Which operators carry a lower bound: two C–H σ bonds and one unpaired electron of CH₂=CHCH₂···CH₃···H with C1 2.72 Å from C5 and 1.17 Å from H13

The reacting complex CH₂=CHCH₂···CH₃···H, with C1 2.72 Å from C5 and 1.17 Å from H13, in a straight line. Bond lengths in Å: C5–H8 1.09. We keep 5 electrons in 5 localized ROHF/6-31G orbitals of the doublet, and freeze the other 28. Filled in the mean field: 1 = σ(C5–H8), 2 = σ(C1–H13). Half filled: 3 = sp(C5). Empty: 4 = σ*(C1–H13), 5 = σ*(C5–H8).

Let a_p and b_p remove an up and a down electron from orbital p, and E_pq = a_p†a_q + b_p†b_q. Then H = Σ h_pq E_pq + ½ Σ (pq|rs) (E_pq E_rs − δ_qr E_ps) is defined by these rounded integrals, with h_pq = h_qp and (pq|rs) = (qp|rs) = (rs|pq). Any others are set to zero. That can drop small repulsion integrals, apart from their mean field, which we add to h. With that and the rounding, this H is only a model of the active space. Energies are in millihartree.
h11 = −2076, h22 = −1692, h33 = −1594, h44 = −961, h55 = −1186, h12 = 8, h13 = −53, h14 = −10, h15 = −113, h23 = 30, h24 = −62, h25 = 2, h34 = −14, h35 = −37, h45 = −5
(11|11) = 683, (11|22) = 144, (11|33) = 449, (11|44) = 152, (11|55) = 632, (22|22) = 638, (22|33) = 174, (22|44) = 604, (22|55) = 142, (33|33) = 552, (33|44) = 185, (33|55) = 449, (44|44) = 616, (44|55) = 150, (55|55) = 634
(13|13) = 37, (15|15) = 155, (23|23) = 5, (24|24) = 157, (34|34) = 6, (35|35) = 30
(11|13) = −4, (11|14) = 6, (11|15) = 2, (11|23) = −20, (11|24) = 21, (11|34) = 28, (11|35) = 30, (22|12) = 2, (22|13) = 11, (22|15) = 9, (22|23) = 34, (22|24) = −9, (22|25) = −2, (22|34) = −25, (33|12) = −3, (33|13) = 35, (33|14) = 5, (33|15) = 103, (33|23) = −26, (33|24) = 28, (33|34) = 34, (33|35) = −2, (44|13) = 12, (44|15) = 12, (44|23) = 31, (44|24) = −7, (44|25) = −2, (44|34) = −24, (55|13) = −10, (55|14) = 4, (55|15) = −9, (55|23) = −19, (55|24) = 20, (55|34) = 29, (55|35) = 20
(12|13) = −2, (13|14) = 3, (13|15) = 23, (13|23) = −2, (13|24) = 3, (13|34) = 2, (13|35) = 20, (13|45) = 3, (14|15) = 2, (14|35) = 3, (15|23) = −5, (15|24) = 3, (15|34) = 10, (15|35) = −19, (23|24) = −11, (23|34) = −4, (24|34) = 14, (35|45) = 3

E₀ is the lowest energy of this finite-basis H for 5 electrons with total spin 1/2. ⟨H⟩ is linear in the moments γ_pq = ⟨E_pq⟩ and Γ(pq|rs) = ⟨E_pq E_rs⟩ − δ_qr γ_ps, the spin-free one- and two-electron reduced density matrices (RDMs). As H is real, we can take the state to be real, with γ_pq = γ_qp and Γ(pq|rs) = Γ(rs|pq) = Γ(qp|sr). Minimizing ⟨H⟩ over all values of the moments that meet a chosen set of necessary conditions is a semidefinite program, and gives a lower bound (the variational 2-RDM method, or bootstrap).

Our operators are the excitations E_pq, the triplet excitations M_pq = √6 b_p†a_q, the singlet pairs S_pq = b_q a_p + b_p a_q, the triplet pairs T_pq = √6 a_q a_p, the hole pairs S† and T†, and c_p = √2 a_p and c†. The square roots only clear fractions. Averaging a state over all directions of its spin leaves γ and Γ unchanged, so we always do so, for trial states too. Then γ and Γ determine the averages of our operators' products. Normal ordering gives
⟨E_pq†E_rs⟩ = δ_pr γ_qs + Γ(qp|rs)
⟨M_pq†M_rs⟩ = 3δ_pr γ_qs − Γ(qp|rs) − 2Γ(qs|rp)
⟨S_pq†S_rs⟩ = Γ(pr|qs) + Γ(ps|qr)
For holes, add 2δ_pq w_rs + 2δ_rs w_pq − δ_ps w_rq − δ_rq w_ps to each Γ(pq|rs), where w = δ − γ.

The N-representability conditions that we impose are:
- Sum rules, two for the number of electrons and one for the total spin: R = Σ γ_pp − 5, R_pq = Σ_r Γ(pq|rr) − 4γ_pq and V = Σ Γ(pq|qp) + 4 are zero.
- Box bounds: 0 ≤ γ_pp ≤ 2, 0 ≤ Γ(pp|qq) ≤ 4, and any other γ is within ±1 and Γ within ±2.
- ⟨A†A⟩ ≥ 0 for each single operator A above.
- The square O†O has ⟨O†O⟩ ≥ 0 for every real combination O of the operators in a chosen basis, so that their moment matrix ⟨A†B⟩ is positive semidefinite. It has a block for each type of operator, and the constant 1 counts as type E. Complete blocks give the P (S, T), Q (S†, T†) and G (E, M) conditions.

This H is small enough to diagonalize, so we do that first. To make a trial state, we take the main kets of the exact lowest state, and optimize and round their amplitudes. This trial state, which we don't normalize, gives an upper bound. In its kets, pq creates the singlet pair a_p†b_q† + a_q†b_p†, pp creates a_p†b_p†, and a lone p creates a_p†.
ψ = 200|11 22 3⟩ − 21|11 44 3⟩ − 18|22 55 3⟩ + 6|22 35 1⟩ + 4|22 33 5⟩ + 3|15 22 3⟩ − 3|22 55 1⟩ − 2|11 33 4⟩ + 2|11 44 2⟩ + 2|44 55 3⟩ − |15 22 4⟩
Its energy is U ≈ −6061.237, and its correlation energy, counted from its first ket, is 32. The orbitals hold 1.98, 1.98, 1.00, 0.02 and 0.02 electrons. By the gap we mean U minus the lower bound, and by a gain or loss a rise or fall of the lower bound. We also use E₀ to judge our progress and decide when to stop.

We start with all 111 operators in the basis. The bound is then −6062.879, and the gap is 1.642. Adding the T1 and T2 conditions as well, ⟨O†O + OO†⟩ ≥ 0 for every cubic O, would leave 0.241. The question is which of our operators the bound needs, if we let the gap grow to a limit of about 6.3. Choices are made before rounding, and ties or very near ties are broken arbitrarily. Gains, losses and computed bounds follow from the rounded gaps, so a very small gain or loss shows as zero. Moments, matrix entries, weights and other diagnostics are each rounded from unrounded values, so they can disagree in the last digits, or show as zero when small. Numbers are computed in floating point unless they are called proved. Proved bounds are rounded outwards, and the windows between them come from the printed numbers, as do percentages. By the minimizer we mean the optimal moments, taken near their analytic centre if they aren't unique.

Leaving aside the smallest blocks:
block | operators | gap without it | gap with no other block
E | 26 | 26.29 | 37.4
M | 25 | 5.71 | 410
S | 15 | 3.06 | 1352
S† | 15 | 3.78 | 1245
T | 10 | 1.650 | 4333
T† | 10 | 1.642 | 3992

The dual solution is a certificate: it writes ⟨H⟩ as the bound plus nonnegative terms, such as weighted squares. A term's slack is its value in ψ, so the slacks add up to the gap and show where the bound, or ψ, falls short. In a tight certificate, an operator's square can therefore have a large weight only if the operator nearly annihilates ψ. A certificate's split into squares isn't unique, so squares that we quote in different places can come from different splits.

These are some of the certificate's main squares:
weight | operator | slack
383 | E22 + E44 − 0.33 E24 − 1.63 + … | 0.07
239 | E24 − 0.14 E55 − 0.13 E11 + 0.27 + … | 0.04
205 | M15 + 0.36 M11 + 0.28 M55 − 0.09 M51 + … | 0.64
170 | E15 + 0.12 E11 + 0.12 E55 − 0.24 + … | 0.26
151 | M24 − 0.3 M44 − 0.29 M22 − 0.11 M42 + … | 0.09
116 | E55 + 0.99 E11 − 0.23 E13 − 1.99 + … | 0.02
81 | S15† + 0.42 S11† + 0.41 S13† + 0.11 S33† + … | 0.10
2.8 | S44 − 0.16 S55 − 0.12 S34 + 0.11 S22 + … | 0.001
The sum E22 + E44 counts the electrons in σ(C1–H13) and σ*(C1–H13) together, and that number fluctuates much less than its parts: its variance is 0.00024 in ψ, against 0.044 for E22 alone.
The sum E11 + E55 counts the electrons in σ(C5–H8) and σ*(C5–H8) together, and that number fluctuates much less than its parts: its variance is 0.00061 in ψ, against 0.034 for E55 alone.
To see why M15 and M51 go together, note that M15|22 55 3⟩ = −M51|11 22 3⟩. These kets have amplitudes −18 and 200 in ψ, so they cancel in M15 − 0.09 M51. Its square averages to 0.0045 in ψ, against 0.053 for M15 alone.

Losses from leaving out sum rules instead: the R_pp → 0.002; the other R_pq → 0.000; the spin rules → 0.041; all but R → 0.050.

We first remove the whole of blocks T, T†, c and c†, which leaves a gap of 1.650. We then try removing each operator in turn, and drop E33, E52, M12, M21, M25, M41, M45, M52, M54, S12, S14, S25, S24†, S25† and S44†, which add little. That leaves a gap of 1.681. From here we remove one operator at a time. Removing an operator is like adding an infinite ε to its diagonal entry in the moment matrix. As ε grows, the bound falls at the rate Z, the operator's diagonal entry in the certificate's Gram matrix. But Z shrinks as other operators take over, at first over the range r = −Z/(dZ/dε). So Zr is a rough guide to the loss. It is usually too low, and far too low if the others can't take over fully. One extra solve gives Z and r for every operator, from the interior-point solver's Hessian on the central path at a barrier weight of gap/200. The first time, we try every removal by solving again. After that we try the four with the least Zr, five at random, and those that lost least when last tried. We take the one that loses least, and the tables show it with a random sample of the others that we tried.

Next we remove these, with the gap after each: S23 → 1.688; S45† → 1.698; S14† → 1.714.

With 63 operators left, the gap is 1.714. We try 13 removals, and show 5.
operator | Z | r | Zr | loss
E25 | 1.3 | 0.0084 | 0.011 | 8.28
M23 | 0.44 | 0.029 | 0.013 | 0.027
M31 | 0.092 | 2.5 | 0.23 | 0.350
S33 | 15 | 0.0030 | 0.045 | 1.70
S23† | 2.2 | 0.017 | 0.037 | 0.026
We remove S23†, which puts a singlet pair into σ(C1–H13) and sp(C5). That makes the constant matter more: its loss rises from 3.02 to 5.58.
The new minimizer has γ23 = −0.005 (−0.001 in ψ; coefficient 60 in ⟨H⟩, counting every term with this moment). For A = S33†, B = S11†, C = S23† and D = S55†,
⟨A†A⟩ = 4 − 4γ33 + 2Γ(33|33) = 0.0008
⟨A†B⟩ = 2Γ(13|13) = −0.0014, ⟨B†B⟩ = 4 − 4γ11 + 2Γ(11|11) = 0.040
⟨A†C⟩ = −2γ23 + 2Γ(23|33) = 0.0052, ⟨B†C⟩ = 2Γ(12|13) = 0.0058, ⟨C†C⟩ = 2 − γ22 − γ33 + Γ(22|33) + Γ(23|32) = 0.016
⟨A†D⟩ = 2Γ(35|35) = −0.001, ⟨B†D⟩ = 2Γ(15|15) = −0.364, ⟨C†D⟩ = 2Γ(25|35) = −0.008, ⟨D†D⟩ = 4 − 4γ55 + 2Γ(55|55) = 3.96
So O = A + 0.4B − 0.4C + 0.04D has ⟨O†O⟩ = −0.0025, against 0.0019 in ψ.

With 62 operators left, the gap is 1.740. We try 13 removals, and show 6.
operator | Z | r | Zr | loss
E23 | 10 | 0.063 | 0.63 | 1.50
E25 | 1.2 | 0.0082 | 0.010 | 8.29
M14 | 0.53 | 0.023 | 0.012 | 0.052
M23 | 0.38 | 0.030 | 0.011 | 0.020
S24 | 81 | 0.00040 | 0.032 | 0.073
S45 | 2.4 | 0.010 | 0.024 | 0.047
We remove M23, which moves an electron from sp(C5) to σ(C1–H13) and flips its spin.
The new minimizer has this moment matrix. For A = M22, B = M11 and C = M23,
⟨A†A⟩ = 3γ22 − 3Γ(22|22) = 0.0001
⟨A†B⟩ = −Γ(11|22) − 2Γ(12|21) = 0.0001, ⟨B†B⟩ = 3γ11 − 3Γ(11|11) = 0.0003
⟨A†C⟩ = 3γ23 − 3Γ(22|23) = −0.0049, ⟨B†C⟩ = −Γ(11|23) − 2Γ(12|31) = −0.0043, ⟨C†C⟩ = 3γ33 − 2Γ(22|33) − Γ(23|32) = 0.033
So O = A + 0.7B + 0.2C has ⟨O†O⟩ = −0.0015, against 0.0027 in ψ.

Next we remove these, with the gap after each: S15† → 1.776; S35† → 1.787; S13† → 1.794.

With 58 operators left, the gap is 1.794. We try 13 removals, and show 7.
operator | Z | r | Zr | loss
E42 | 2.5 | 0.089 | 0.22 | 1.36
E51 | 1.8 | 0.47 | 0.85 | 2.43
M22 | 11 | 0.0023 | 0.025 | 0.064
M55 | 27 | 0.0051 | 0.14 | 0.104
S22 | 0.18 | 0.10 | 0.018 | 0.062
S12† | 1.2 | 0.0088 | 0.011 | 0.031
S22† | 0.32 | 0.062 | 0.020 | 0.190
We remove S12†, which puts a singlet pair into σ(C5–H8) and σ(C1–H13).
The new minimizer has Γ(13|23) = 0.029 (0.000 in ψ; coefficient −4 in ⟨H⟩), γ11 = 1.98, γ22 = 1.98, γ33 = 1.000, Γ(11|22) = 3.93, Γ(12|21) = −1.96 and Γ(33|33) = 0.001. For O = S12† − S33†,
⟨O†O⟩ = [2 − γ11 − γ22 + Γ(11|22) + Γ(12|21)] + [4 − 4γ33 + 2Γ(33|33)] − 4Γ(13|23) = 0.010 + 0.002 − 0.116 = −0.104, against 0.002 in ψ.

With 57 operators left, the gap is 1.825. We try 15 removals, and show 7.
operator | Z | r | Zr | loss
E14 | 1.8 | 0.0079 | 0.014 | 0.156
E35 | 13 | 0.010 | 0.13 | 0.468
E41 | 0.024 | 1.7 | 0.041 | 0.154
E55 | 172 | 0.0047 | 0.81 | 11.47
S15 | 131 | 0.00064 | 0.084 | 0.209
S45 | 2.8 | 0.0091 | 0.025 | 0.041
S22† | 0.33 | 0.065 | 0.021 | 0.183
We remove S45, which takes a singlet pair from σ*(C1–H13) and σ*(C5–H8).
The new minimizer has Γ(44|45) = 0.020 (0.000 in ψ; coefficient 0 in ⟨H⟩), Γ(22|22) = 1.98, Γ(24|24) = −0.21, Γ(24|25) = 0.01, Γ(44|44) = 0.022, Γ(44|55) = 0.006 and Γ(45|54) = −0.003. For O = S44 − S45 + 0.1 S22,
⟨O†O⟩ = 2Γ(44|44) + [Γ(44|55) + Γ(45|54)] + 0.02Γ(22|22) − 4Γ(44|45) + 0.4Γ(24|24) − 0.4Γ(24|25) = 0.044 + 0.003 + 0.040 − 0.080 − 0.084 − 0.004 = −0.081, against 0.0008 in ψ.

Next we remove these, with the gap after each: S22 → 1.911; M44 → 1.948; M11 → 1.978; M22 → 2.039.

With 52 operators left, the gap is 2.039. We try 9 removals, and show 8.
operator | Z | r | Zr | loss
E25 | 2.6 | 0.0094 | 0.024 | 16.21
E45 | 1.4 | 0.014 | 0.020 | 0.270
M14 | 0.76 | 0.026 | 0.020 | 0.085
M15 | 192 | 0.049 | 9.4 | 4.15
M34 | 0.62 | 0.038 | 0.024 | 0.072
S33 | 10 | 0.011 | 0.11 | 2.23
S11† | 11 | 0.010 | 0.11 | 2.19
S34† | 0.048 | 0.94 | 0.045 | 0.064
We remove S34†, which puts a singlet pair into sp(C5) and σ*(C1–H13).
The new minimizer has Γ(13|14) = −0.07 (0.00 in ψ; coefficient 6 in ⟨H⟩). For A = S11†, B = S34† and C = S55†,
⟨A†A⟩ = 4 − 4γ11 + 2Γ(11|11) = 0.040
⟨A†B⟩ = 2Γ(13|14) = −0.145, ⟨B†B⟩ = 2 − γ33 − γ44 + Γ(33|44) + Γ(34|43) = 0.99
⟨A†C⟩ = 2Γ(15|15) = −0.367, ⟨B†C⟩ = 2Γ(35|45) = 0.01, ⟨C†C⟩ = 4 − 4γ55 + 2Γ(55|55) = 3.96
So O = A + 0.1B + 0.1C has ⟨O†O⟩ = −0.013, against 0.012 in ψ.

Next we remove these, with the gap after each: M34 → 2.163; M14 → 2.245; S24 → 2.326.

With 48 operators left, the gap is 2.326. We try 12 removals, and show 6.
operator | Z | r | Zr | loss
E54 | 2.1 | 0.018 | 0.038 | 2.90
M13 | 0.79 | 0.050 | 0.040 | 0.074
S13 | 0.094 | 0.44 | 0.041 | 0.052
S15 | 127 | 0.0013 | 0.17 | 0.197
S44 | 0.46 | 0.067 | 0.031 | 0.93
S22† | 0.46 | 0.068 | 0.031 | 0.83
We remove S13, which takes a singlet pair from σ(C5–H8) and sp(C5).
The new minimizer has Γ(14|34) = 0.06 (0.00 in ψ; coefficient 0 in ⟨H⟩) and Γ(35|53) = −0.013 (−0.008 in ψ; coefficient 30 in ⟨H⟩). For A = S35, B = S44 and C = S13,
⟨A†A⟩ = Γ(33|55) + Γ(35|53) = 0.0048
⟨A†B⟩ = 2Γ(34|54) = 0.0014, ⟨B†B⟩ = 2Γ(44|44) = 0.046
⟨A†C⟩ = Γ(13|35) + Γ(15|33) = −0.073, ⟨B†C⟩ = 2Γ(14|34) = 0.117, ⟨C†C⟩ = Γ(11|33) + Γ(13|31) = 0.99
So O = A − 0.3B + 0.1C has ⟨O†O⟩ = −0.0036, against 0.015 in ψ.

With 47 operators left, the gap is 2.378. We try 12 removals, and show 6.
operator | Z | r | Zr | loss
E21 | 2.8 | 0.015 | 0.042 | 3.60
E32 | 0.17 | 1.6 | 0.27 | 1.97
M13 | 0.62 | 0.040 | 0.025 | 0.052
M55 | 26 | 0.0069 | 0.18 | 0.123
S44 | 0.49 | 0.070 | 0.034 | 0.93
S22† | 0.47 | 0.067 | 0.031 | 0.83
We remove M13, which moves an electron from sp(C5) to σ(C5–H8) and flips its spin.

Next we remove these, with the gap after each: M55 → 2.505; M35 → 2.576; S35 → 2.651.

With 43 operators left, the gap is 2.651. We try 12 removals, and show 8.
operator | Z | r | Zr | loss
E12 | 2.9 | 0.012 | 0.035 | 2.85
E25 | 4.2 | 0.0069 | 0.029 | 16.30
E43 | 0.37 | 1.8 | 0.67 | 3.32
M15 | 188 | 0.048 | 9.0 | 5.28
S15 | 90 | 0.00070 | 0.063 | 0.121
S44 | 0.61 | 0.070 | 0.043 | 0.93
S22† | 0.51 | 0.070 | 0.036 | 0.84
S55† | 0.069 | 0.90 | 0.062 | 0.090
We remove S55†, which puts a singlet pair into σ*(C5–H8).
The new minimizer has Γ(13|13) = −0.007 (0.000 in ψ; coefficient 37 in ⟨H⟩). For A = S33†, B = S11† and C = S55†,
⟨A†A⟩ = 4 − 4γ33 + 2Γ(33|33) = 0.005
⟨A†B⟩ = 2Γ(13|13) = −0.014, ⟨B†B⟩ = 4 − 4γ11 + 2Γ(11|11) = 0.042
⟨A†C⟩ = 2Γ(35|35) = −0.002, ⟨B†C⟩ = 2Γ(15|15) = −0.38, ⟨C†C⟩ = 4 − 4γ55 + 2Γ(55|55) = 3.96
So O = A + 0.9B + 0.1C has ⟨O†O⟩ = −0.015, against 0.0042 in ψ.

Next we remove S15, which leaves a gap of 2.861.

With 41 operators left, the gap is 2.861. We try 11 removals, and show 7.
operator | Z | r | Zr | loss
E12 | 3.2 | 0.011 | 0.035 | 2.85
E23 | 14 | 0.11 | 1.5 | 54.8
E25 | 4.7 | 0.0064 | 0.030 | 16.32
M32 | 0.033 | 3.8 | 0.13 | 0.16
S11 | 0.10 | 1.0 | 0.10 | 0.23
S34 | 4.0 | 0.024 | 0.10 | 0.21
S33† | 20 | 0.020 | 0.40 | 3.19
We remove M32, which moves an electron from σ(C1–H13) to sp(C5) and flips its spin.
The new minimizer has Γ(23|24) = 0.026 (0.010 in ψ; coefficient −22 in ⟨H⟩) and Γ(24|24) = −0.2099 (−0.2074 in ψ; coefficient 157 in ⟨H⟩). For A = M24, B = M42, C = M32 and D = M43,
⟨A†A⟩ = 3γ44 − 2Γ(22|44) − Γ(24|42) = 0.0684
⟨A†B⟩ = −3Γ(24|24) = 0.6297, ⟨B†B⟩ = 3γ22 − 2Γ(22|44) − Γ(24|42) = 5.93
⟨A†C⟩ = −3Γ(23|24) = −0.078, ⟨B†C⟩ = −2Γ(22|34) − Γ(23|42) = 0.04, ⟨C†C⟩ = 3γ22 − 2Γ(22|33) − Γ(23|32) = 2.96
⟨A†D⟩ = −3Γ(24|34) = 0.045, ⟨B†D⟩ = 3γ23 − 2Γ(23|44) − Γ(24|43) = −0.05, ⟨C†D⟩ = −3Γ(23|43) = 0.01, ⟨D†D⟩ = 3γ33 − 2Γ(33|44) − Γ(34|43) = 2.97
So O = A − 0.1B + 0.03C − 0.02D has ⟨O†O⟩ = −0.0013, against 0.0018 in ψ.

With 40 operators left, the gap is 3.02. We try 11 removals, and show 6.
operator | Z | r | Zr | loss
E34 | 11 | 0.054 | 0.59 | 42.8
E53 | 0.33 | 0.58 | 0.19 | 0.35
E54 | 2.7 | 0.015 | 0.041 | 2.96
M24 | 128 | 0.027 | 3.5 | 12.73
S34 | 4.1 | 0.022 | 0.090 | 0.20
S22† | 0.40 | 0.055 | 0.022 | 0.78
We remove S34, which takes a singlet pair from sp(C5) and σ*(C1–H13).
The new minimizer has Γ(13|14) = −0.096 (0.00 in ψ; coefficient 6 in ⟨H⟩), Γ(35|45) = −0.0054 (0.000 in ψ; coefficient 6 in ⟨H⟩), Γ(11|11) = 1.98, Γ(15|15) = −0.191, Γ(33|44) = 0.022, Γ(34|43) = −0.005 and Γ(55|55) = 0.022. For O = S34 + S55 + 0.1 S11,
⟨O†O⟩ = [Γ(33|44) + Γ(34|43)] + 2Γ(55|55) + 0.02Γ(11|11) + 4Γ(35|45) + 0.4Γ(13|14) + 0.4Γ(15|15) = 0.017 + 0.044 + 0.040 − 0.022 − 0.038 − 0.076 = −0.035, against 0.012 in ψ.

Next we remove S11, which leaves a gap of 3.36.

With 38 operators left, the gap is 3.36. We try 12 removals, and show 8.
operator | Z | r | Zr | loss
E11 | 175 | 0.019 | 3.3 | 449
E14 | 10 | 0.033 | 0.33 | 14.41
E25 | 5.5 | 0.0064 | 0.035 | 16.23
E53 | 0.39 | 0.59 | 0.23 | 0.40
E54 | 3.1 | 0.012 | 0.037 | 3.08
M15 | 178 | 0.043 | 7.7 | 15.11
S44 | 0.52 | 0.063 | 0.033 | 0.81
S22† | 0.43 | 0.056 | 0.024 | 0.70
We remove E53, which moves an electron from sp(C5) to σ*(C5–H8). That makes M15 matter more: its loss rises from 15.11 to 21.49.
The new minimizer has Γ(13|14) = −0.09 (0.00 in ψ; coefficient 6 in ⟨H⟩) and Γ(13|35) = −0.079 (−0.048 in ψ; coefficient 40 in ⟨H⟩). For A = E13, B = E23, C = E53 and D = E41,
⟨A†A⟩ = γ33 + Γ(13|31) = 0.0073
⟨A†B⟩ = Γ(13|32) = −0.0071, ⟨B†B⟩ = γ33 + Γ(23|32) = 0.023
⟨A†C⟩ = Γ(13|35) = −0.079, ⟨B†C⟩ = Γ(23|35) = 0.003, ⟨C†C⟩ = γ33 + Γ(35|53) = 1.00
⟨A†D⟩ = Γ(13|14) = −0.088, ⟨B†D⟩ = Γ(14|23) = 0.00, ⟨C†D⟩ = Γ(14|53) = 0.01, ⟨D†D⟩ = γ11 + Γ(14|41) = 1.96
So O = A + 0.2B + 0.1C + 0.04D has ⟨O†O⟩ = −0.0041, against 0.015 in ψ.

Next we remove S22†, which leaves a gap of 4.44.

With 36 operators left, the gap is 4.44. We try 10 removals, and show 7.
operator | Z | r | Zr | loss
E12 | 3.8 | 0.010 | 0.038 | 2.44
E13 | 48 | 0.066 | 3.2 | 110.5
E14 | 12 | 0.026 | 0.31 | 23.72
E34 | 19 | 0.053 | 1.0 | 123.3
E35 | 45 | 0.16 | 7.2 | 332
M43 | 0.057 | 3.7 | 0.21 | 0.67
S44 | 0.58 | 0.062 | 0.036 | 0.65
We remove S44, which takes a singlet pair from σ*(C1–H13). That makes E43 matter more: its loss rises from 3.15 to 14.49.
The new minimizer has Γ(34|34) = −0.19 (0.00 in ψ; coefficient 6 in ⟨H⟩), Γ(33|33) = 0.00 and Γ(44|44) = 0.02. For O = S33 + 0.9 S44,
⟨O†O⟩ = 2Γ(33|33) + 1.62Γ(44|44) + 3.6Γ(34|34) = 0.00 + 0.03 − 0.68 = −0.65, against 0.038 in ψ.

With 35 operators left, the gap is 5.09. We try 10 removals, and show 8.
operator | Z | r | Zr | loss
E12 | 4.7 | 0.0093 | 0.044 | 2.23
E21 | 4.6 | 0.010 | 0.046 | 3.16
E22 | 397 | 0.045 | 18 | 903
E31 | 0.62 | 0.63 | 0.39 | 0.80
E41 | 0.078 | 2.4 | 0.19 | 0.55
E54 | 3.8 | 0.011 | 0.042 | 14.36
S33 | 16 | 0.033 | 0.53 | 59.7
S11† | 3.4 | 0.12 | 0.41 | 4.54
We remove E41, which moves an electron from σ(C5–H8) to σ*(C1–H13). That makes E51 matter more: its loss rises from 3.44 to 11.14.

Every removal that we try now would take the gap past our limit, so we stop. A check of all the removals shows that the cheapest, of M31, would raise it to 6.69. We end with these 34 operators, for which the bound is −6066.88 and the gap is 5.64:
Block E: all but E33, E41, E52 and E53
Block M: M15, M24, M31, M33, M42, M43, M51, M53
Block S: S33, S55
Block S†: S11†, S33†

Losses don't add. Two operators that can stand in for each other lose more together than the sum, and two that need each other lose less. We try a random 40 of the 405 pairs that share an orbital or a block. These are the three that lose most relative to the sum, the two that lose least, and three more at random:
A | B | without A | without B | without both
1 | E54 | 511 | 14.26 | 546
E14 | E51 | 96.4 | 11.14 | 100.6
E22 | E43 | 915 | 14.73 | 937
E24 | M42 | 54.6 | 11.94 | 348
E31 | S33† | 12.29 | 4.33 | 86.1
E32 | E42 | 14.77 | 3.43 | 55.8
M15 | M43 | 32.9 | 12.28 | 33.1
M24 | M42 | 12.52 | 11.94 | 12.52

The sum-of-squares certificate for the conditions that we chose, rounded to rational numbers and verified in exact arithmetic, proves E₀ ≥ −6066.88. These are some of its main squares:
weight | operator | slack
409 | E22 + 0.99 E44 − 0.18 E15 − 1.73 + … | 0.2
349 | E24 + 0.11 E42 − 0.04 E55 + 0.07 + … | 0.2
197 | M15 − 0.1 M51 − 0.05 M33 + 0.03 M53 + … | 0.5
167 | E15 − 0.62 E55 − 0.56 E11 + 1.12 + … | 0.3
123 | M24 − 0.11 M42 + … | 0.2
94 | E11 + 0.93 E55 − 0.33 E13 − 1.99 + … | 0.2
The sum E22 + E44 counts the electrons in σ(C1–H13) and σ*(C1–H13) together, and that number fluctuates much less than its parts: its variance is 0.00024 in ψ, against 0.044 for E44 alone.

With the trial state, we have proved −6066.88 ≤ E₀ ≤ −6061.23, a window of 5.65, or 18% of ψ's correlation energy. Our earlier diagonalization gave E₀ ≈ −6061.45, so the lower bound is off by 5.43 and the upper by 0.22.